Weighted cluster bounds for the Hubbard model on a chain with four-rings, hexagons and six sites per cell at n = 2/3

Spin-½ electrons move on an infinite one-dimensional lattice with sites A, B, C, D, E and F in each cell. Each cell's bonds, with the far end's cell offset in brackets, are of four types:
  α: A–D, C–F, D–A(1), F–C(1)
  β: B–C, D–E
  γ: B–E
  δ: C–D
Coordination numbers are 2 for A, B, E and F, and 4 for C and D.

  H = −Σ_bonds t T_ij + Σ_sites U d_i,

with T_ij = Σ_σ (c†_iσ c_jσ + h.c.), n_i = n_i↑ + n_i↓ and d_i = n_i↑ n_i↓. Here t = 1 and U = 4. There are n = 2/3 electrons per site, or 4 per cell, and e is the ground-state energy per site. How well do clusters of 2 to 8 sites, and stars, bound e from below?

Bounds are rounded outwards (lower ones down, upper ones up), and levels are rounded down unless marked “about”; a tiny safety margin can shift even round values. Unless stated otherwise, gaps and percentages come from the printed numbers.

Single bonds. Sharing each site's terms equally among its bonds writes H − μ Σ n_i, with μ = −1.2, as a sum of two-site operators h.
  α, 4 per cell (1 = A, 2 = D): h = −T_12 + 2 d_1 + d_2 + 0.6 n_1 + 0.3 n_2. With N = 0 to 4 electrons the lowest levels are 0, 0.45 − 0.05√409 ≥ −0.5612, −0.5587, 2.85 − 0.05√569 ≥ 1.6573 and 4.8.
  β, 2 per cell (1 = B, 2 = C): the same h as α.
  γ, 1 per cell (1 = B, 2 = E): h = −T_12 + 2(d_1 + d_2) + 0.6(n_1 + n_2). The levels are 0, −0.4, 2.2 − √5 ≥ −0.0361, 2.8 and 6.4.
  δ, 1 per cell (1 = C, 2 = D): h = −T_12 + (d_1 + d_2) + 0.3(n_1 + n_2). The levels are 0, −0.7, 1.1 − 0.5√17 ≥ −0.9616, 0.9 and 3.2.
A cell has ⟨Σ n_i⟩ = 4, so e ≥ [4 × (−0.5612) + 2 × (−0.5612) − 0.4 − 0.9616 − 1.2 × 4]/6 ≥ −1.5882.

Stars. Give each site its own terms, with μ = 0.2, and half of each of its bonds. Its neighbours then enter through a single orbital 2, with hopping ½√(Σt²).
  A and F: Σt² = 2 × 1², so h = −√0.5 T_12 + 4 d_1 − 0.2 n_1, with lowest levels 0, −0.1 − 0.1√51 ≥ −0.8142, −1.2242, 1.7 − 0.1√411 ≥ −0.3274 and 3.6 for N = 0 to 4.
  B and E: Σt² = 2 × 1², so h = −√0.5 T_12 + 4 d_1 − 0.2 n_1, with lowest levels 0, −0.1 − 0.1√51 ≥ −0.8142, −1.2242, 1.7 − 0.1√411 ≥ −0.3274 and 3.6 for N = 0 to 4.
  C and D: Σt² = 4 × 1², so h = −T_12 + 4 d_1 − 0.2 n_1, with lowest levels 0, −0.1 − 0.1√101 ≥ −1.1050, −1.7308, 1.7 − 0.1√461 ≥ −0.4471 and 3.6 for N = 0 to 4.
So e ≥ [2 × (−1.2242) + 2 × (−1.2242) + 2 × (−1.7308) + 0.2 × 4]/6 ≥ −1.2598.

Upper bounds come from trial states. Uncorrelated sites, filled at random so as to minimize just the on-site terms, have energy 0. A Hartree–Fock state in a doubled cell (local spins up to 0.30, hardly any net spin) gives e ≤ −0.8104. Matrix-product states of bond dimension 16, 40 and 100 give e ≤ −0.8696, −0.9019 and −0.9145. A gap is the distance from a lower bound to −0.9145, relative to the energy 0.9145 gained over the uncorrelated sites.

Anderson's clusters. Averaging a ground state over the lattice's symmetries keeps its energy and gives equivalent terms equal means. The equivalent sites are A ~ F, B ~ E and C ~ D. So if a cluster operator h has the same total coefficient, for each type of term, as one cell of H − μ Σ n_i, then 6e − 4μ = ⟨h⟩, which is at least the lowest level λ of h over all sectors of particle number and Sᶻ. Each bound has its own best μ, and a cluster's means refer to a mixture of the lowest states of h with the right density. Several clusters (I, II, …) may share h, and then their λ add. In equal sharing, each of them counts once for every symmetric copy that it has per cell. The table gives the lower bound on e when each total is shared equally, and when the shares are optimized. Sites are named by position, so B1 is site B of cell 1.
row | sites | shape | bonds | largest sector | equal weights | optimized | gap | seconds
(a) | B0 C0 D0; B0 C0 E0; A0 C0 D0 | path; path; path | 1β 1δ; 1β 1γ; 1α 1δ | 9 | −1.6759 | −1.4733 | 61% | 0.2
(b) | B0 C0 E0; A0 C0 D0 | path; path | 1β 1γ; 1α 1δ | 9 | −1.6499 | −1.4733 | 61% | 0.1
(c) | B0 C0 D0 E0; A0 B0 C0 D0 | 4-ring; path | 2β 1γ 1δ; 1α 1β 1δ | 36 | −1.5086 | −1.3388 | 46% | 0.3
(d) | B0 C0 D0 E0; A0 B0 D0 E0 | 4-ring; path | 2β 1γ 1δ; 1α 1β 1γ | 36 | −1.4094 | −1.3536 | 48% | 0.2
(e) | A0 B0 C0 D0 E0 | 4-ring, one dangling site | 1α 2β 1γ 1δ | 100 | −1.3072 | −1.1916 | 30% | 0.2
(f) | B0 C0 D0 E0 F0 A1 | 4-ring, two dangling sites | 2α 2β 1γ 1δ | 400 | −1.1627 | −1.1627 | 27% | 0.1
(g) | A0 B0 C0 D0 E0 A1 | 4-ring, two dangling sites | 2α 2β 1γ 1δ | 400 | −1.1658 | −1.0522 | 15% | 0.4
(h) | A0 B0 C0 D0 E0 F0 A1 | 4-ring, three dangling sites | 3α 2β 1γ 1δ | 1225 | −1.0805 | −1.0466 | 14% | 1
(i) | A0 B0 C0 D0 E0 A1 D1 | 4-ring, three dangling sites | 3α 2β 1γ 1δ | 1225 | −1.1065 | −1.0117 | 11% | 2
(j) | B0 C0 D0 E0 F0 A1 C1 D1 | 4-ring, 6-ring | 4α 2β 1γ 2δ | 4900 | −1.1000 | −1.0796 | 18% | 8
(k) | F0 A1 B1 C1 D1 E1 F1 A2 | 4-ring, four dangling sites | 4α 2β 1γ 1δ | 4900 | −1.0268 | −1.0268 | 12% | 2
With equal weights (j) loses to some smaller cluster. Optimized, (i) with 7 sites beats every equal-weight row. At equal size, optimized (k) beats (j) despite having fewer bonds.

Number the sites as listed, from 1. Row (a) has bonds β 12, δ 23 in I, β 12, γ 13 in II and α 13, δ 23 in III. Its optimized weights, at μ = −0.46, round to
  h on I = 0, so it is unused.
  h on II = −2 T_12 − T_13 + 6.93 d_1 + 1.07 d_3 + 1.67 d_2 + 0.83 n_1 + 0.09 n_3 + 0.55 n_2.
  h on III = −4 T_13 − T_23 + 8 d_1 + 0.22 d_2 + 6.11 d_3 + 0.92 n_1 − 0.46 n_2 + 0.83 n_3.
With 0, 1, 2, … electrons the lowest levels are about 0.000, 0.000, 0.000, 0.000, 0.000, 0.000, 0.000 on I; 0.00, −1.61, −2.288, −1.68, −0.44, 4.08, 12.61 on II; 0.00, −3.31, −4.712, −4.710, −4.29, 4.83, 16.91 on III. The proved minima give e ≥ [−0.0001 − 2.2883 − 4.7116 − 0.46 × 4]/6 ≥ −1.4734. A separate certificate, not shown, has less rounded coefficients, and its own minima over all particle numbers give −1.4733.

Row (e) has bonds α 14, β 23 45, γ 25, δ 34. Its optimized weights, at μ = −0.2, round to
  h = −4 T_14 − 0.39 T_23 − 1.61 T_45 − T_25 − T_34 + 8 d_1 + 1.56 d_2 + 6.44 d_5 + 0.28 d_3 + 7.72 d_4 + 0.4 n_1 + 0.45 n_2 − 0.05 n_5 − 0.23 n_3 + 0.63 n_4.
The levels are about 0.00, −4.00, −6.17, −6.349, −6.352, −6.09, −5.30, −2.39, 3.82, 13.77, 26.40. The proved minimum gives e ≥ [−6.3516 − 0.2 × 4]/6 ≥ −1.1920. A separate certificate with less rounded coefficients gives −1.1916.

Row (g) has bonds α 14 46, β 23 45, γ 25, δ 34. Its optimized weights, at μ = 0.12, round to
  h = −4(T_14 + T_46)/2 − 0.16 T_23 − 1.84 T_45 − T_25 − T_34 + 8(d_1 + d_6)/2 + 2.71 d_2 + 5.29 d_5 − 0.07 d_3 + 8.07 d_4 − 0.24(n_1 + n_6)/2 + 0.02 n_2 − 0.26 n_5 + 0.01 n_3 − 0.25 n_4.
The levels are about 0.00, −3.77, −6.21, −6.792, −6.793, −6.794, −6.60, −5.58, −2.52, 0.89, 5.36, 12.61, 22.56. The proved minimum gives e ≥ [−6.7940 + 0.12 × 4]/6 ≥ −1.0524. A separate certificate with less rounded coefficients gives −1.0522.

Row (i) has bonds α 14 46 67, β 23 45, γ 25, δ 34. In its certificate, at μ = 0.18, h is the sum over rows of the coefficient times the average of the operators.
operators | equal share | mean at equal shares (uncertified) | optimized coefficient, rounded
T_ij on α bonds, total −4:
  T_14 | 1/3 | 1.03 | −1.41
  T_46 | 1/3 | 0.95 | −1.95
  T_67 | 1/3 | 1.33 | −0.64
T_ij on β bonds, total −2:
  T_23 | 1/2 | 1.06 | −0.3
  T_45 | 1/2 | 0.67 | −1.7
d_i on A and F, total 8:
  d_1 | 1/2 | 0.02 | 2.25
  d_6 | 1/2 | 0.08 | 5.75
d_i on B and E, total 8:
  d_2 | 1/2 | 0.04 | 2.77
  d_5 | 1/2 | 0.02 | 5.23
d_i on C and D, total 8:
  d_3 | 1/3 | 0.03 | 0.4
  d_4 | 1/3 | 0.12 | 7.09
  d_7 | 1/3 | 0.07 | 0.51
n_i on A and F, total −0.36:
  n_1 | 1/2 | 0.62 | −0.18
  n_6 | 1/2 | 0.77 | −0.18
n_i on B and E, total −0.36:
  n_2 | 1/2 | 0.65 | −0.04
  n_5 | 1/2 | 0.52 | −0.32
n_i on C and D, total −0.36:
  n_3 | 1/3 | 0.58 | −0.23
  n_4 | 1/3 | 0.79 | −0.23
  n_7 | 1/3 | 0.79 | 0.1
The terms that leave no choice add −T_25 − T_34.
The levels are about 0.00, −3.43, −5.75, −6.43, −6.789, −6.794, −6.768, −6.46, −5.96, −4.66, −2.34, 0.90, 5.64, 12.76, 21.84. The proved minimum gives e ≥ [−6.7939 + 0.18 × 4]/6 ≥ −1.0124. A separate certificate with less rounded coefficients gives −1.0117. Equal weights let ⟨T_23⟩ exceed ⟨T_45⟩ by 0.39, and the optimum brings both to about 0.80.

Reweighting (i) gains 0.0948, or 49% of its gap at equal weights. By the unrounded bounds of separate runs, reweighting only T_ij gives 33% of that gain, only d_i gives 29% and only n_i gives 16%. Reweighting all but T_ij gives 35%, all but d_i gives 53% and all but n_i gives 95%.

The gap 0.0972 of (i) splits among the terms of H by the difference of their uncertified means:
term | coefficient per site | mean in the bound | in the best trial state | part of the gap
T_ij on α bonds | −2/3 | 0.975 | 0.837 | 0.092
T_ij on β bonds | −1/3 | 0.797 | 0.838 | −0.014
T_ij on γ bonds | −1/6 | 0.968 | 0.941 | 0.005
T_ij on δ bonds | −1/6 | 0.666 | 0.537 | 0.022
d_i on A and F | 4/3 | 0.033 | 0.030 | −0.004
d_i on B and E | 4/3 | 0.0286 | 0.0294 | 0.001
d_i on C and D | 4/3 | 0.071 | 0.067 | −0.005

Result: −1.0117 ≤ e ≤ −0.9145, a gap of 11%. The lower bound comes from the separate certificate for row (i). The best mean-field energy found, −0.8104, is too high by 0.1041 to 0.2013.